The magnetization curve of the spin-1 Heisenberg two-leg ladder with single-ion anisotropy

Each cell n ∈ ℤ has spins aₙ and bₙ of length 1 (ħ = 1), and

H = H₀ − h Sᶻ_total, with H₀ = Σₙ [aₙ·aₙ₊₁ + bₙ·bₙ₊₁ + 0.5 aₙ·bₙ + (aᶻₙ)² + (bᶻₙ)²].

Bound M, the ground state's Sᶻ per cell, for h ≥ 0.

Bounds on energies, M and h are rounded outwards (lower ones down, upper ones up). Widths come from the printed bounds.

Let e(h) be the ground-state energy per cell. At h = 4, the translates of

K = a₁·a₂ + b₁·b₂ + 0.25 a₁·b₁ + 0.25 a₂·b₂ + 0.5 (aᶻ₁)² + 0.5 (aᶻ₂)² + 0.5 (bᶻ₁)² + 0.5 (bᶻ₂)² − 2 aᶻ₁ − 2 aᶻ₂ − 2 bᶻ₁ − 2 bᶻ₂

add up to H. The lowest sectors of K begin at −4.320 for total Sᶻ = 1 (16 states), −4.997 for 2 (10), −4.5 for 3 (4) and −3.5 for 4 (1). The lowest is a root of 32λ⁴ + 312λ³ + 924λ² + 854λ + 173. So e(4) ≥ −4.997.

Below, L ≤ e comes in the same way from clusters of up to seven spins, with optimized weights. These are separate certificates, which are not printed, and L(4) = −4.577 improves on the bound from K. A matrix-product state with ⟨H₀⟩ ≤ ε and magnetization m (both rounded safely) gives e ≤ U = ε − hm, rounded up. Reversing all spins shows that M ≥ 0 for h > 0. A ground state at h is a trial state at h′, so (h′ − h)M ≤ U(h) − L(h′), and the best h′ on each side gives the last column. A cluster certificate proves M = 2 for h > 6.001.

h | ε | m | U | L | proved M
0 | −2.1124 | 0 | −2.1124 | −2.281 | within ±0.31
0.5 | −2.0766 | 0.143 | −2.1481 | −2.306 | 0 to 0.44
1 | −1.9683 | 0.2873 | −2.2556 | −2.421 | 0 to 0.60
1.5 | −1.7858 | 0.4333 | −2.4357 | −2.588 | 0.12 to 0.73
2 | −1.527 | 0.5811 | −2.6892 | −2.847 | 0.26 to 0.88
2.5 | −1.1911 | 0.7303 | −3.0168 | −3.157 | 0.42 to 1.01
3 | −0.7782 | 0.8805 | −3.4197 | −3.563 | 0.57 to 1.16
3.5 | −0.2896 | 1.0308 | −3.8974 | −4.02 | 0.74 to 1.29
4 | 0.2796 | 1.1826 | −4.4508 | −4.577 | 0.88 to 1.44
4.5 | 0.9444 | 1.3389 | −5.0806 | −5.184 | 1.06 to 1.57
5 | 1.744 | 1.5071 | −5.7915 | −5.887 | 1.21 to 1.71
5.5 | 2.7509 | 1.6987 | −6.5919 | −6.645 | 1.40 to 1.82
6 | 4.50001 | 2 | −7.49999 | −7.50001 | 1.70 to 2
6.5 | 4.5 | 2 | −8.5 | −8.5 | 2

The trial magnetization rises at every step of this grid until it saturates.

At h = 3, the rows 2 and 4 give (−2.847 + 3.4197)/1 ≤ M ≤ (−3.4197 + 4.577)/1. That interval depends on the cluster (a run of sites in the order a₁, b₁, a₂, …) as follows.

best of up to three clusters of each length, by the sum of both L | L(2) | L(4) | M(3) | width, as a part of saturation | time
a₁…b₂ | −3.32 | −4.997 | 0.09 to 1.58 | 75% | 0.08 s
a₁…a₃ | −3.064 | −4.79 | 0.35 to 1.38 | 52% | 0.2 s
a₁…b₃ | −2.877 | −4.594 | 0.54 to 1.18 | 32% | 0.7 s
first table (up to 7 spins) | −2.847 | −4.577 | 0.57 to 1.16 | 30% | 2 s

The rounded table can't prove an exactly flat plateau, but it limits how wide one can be. A state of magnetization M has ⟨H₀⟩ ≥ L + hM for every row of the first table. To be a ground state it must lie at or below every trial energy, which is possible only between the fields listed here for chosen values of M.

M | ⟨H₀⟩ ≥ | lowest h | highest h
0 | −2.281 | 0 | (−1.9683 + 2.281)/0.2873 ≤ 1.09
1 | −0.52 | (−0.52 + 1.1911)/(1 − 0.7303) ≥ 2.48 | (0.9444 + 0.52)/(1.3389 − 1) ≤ 4.33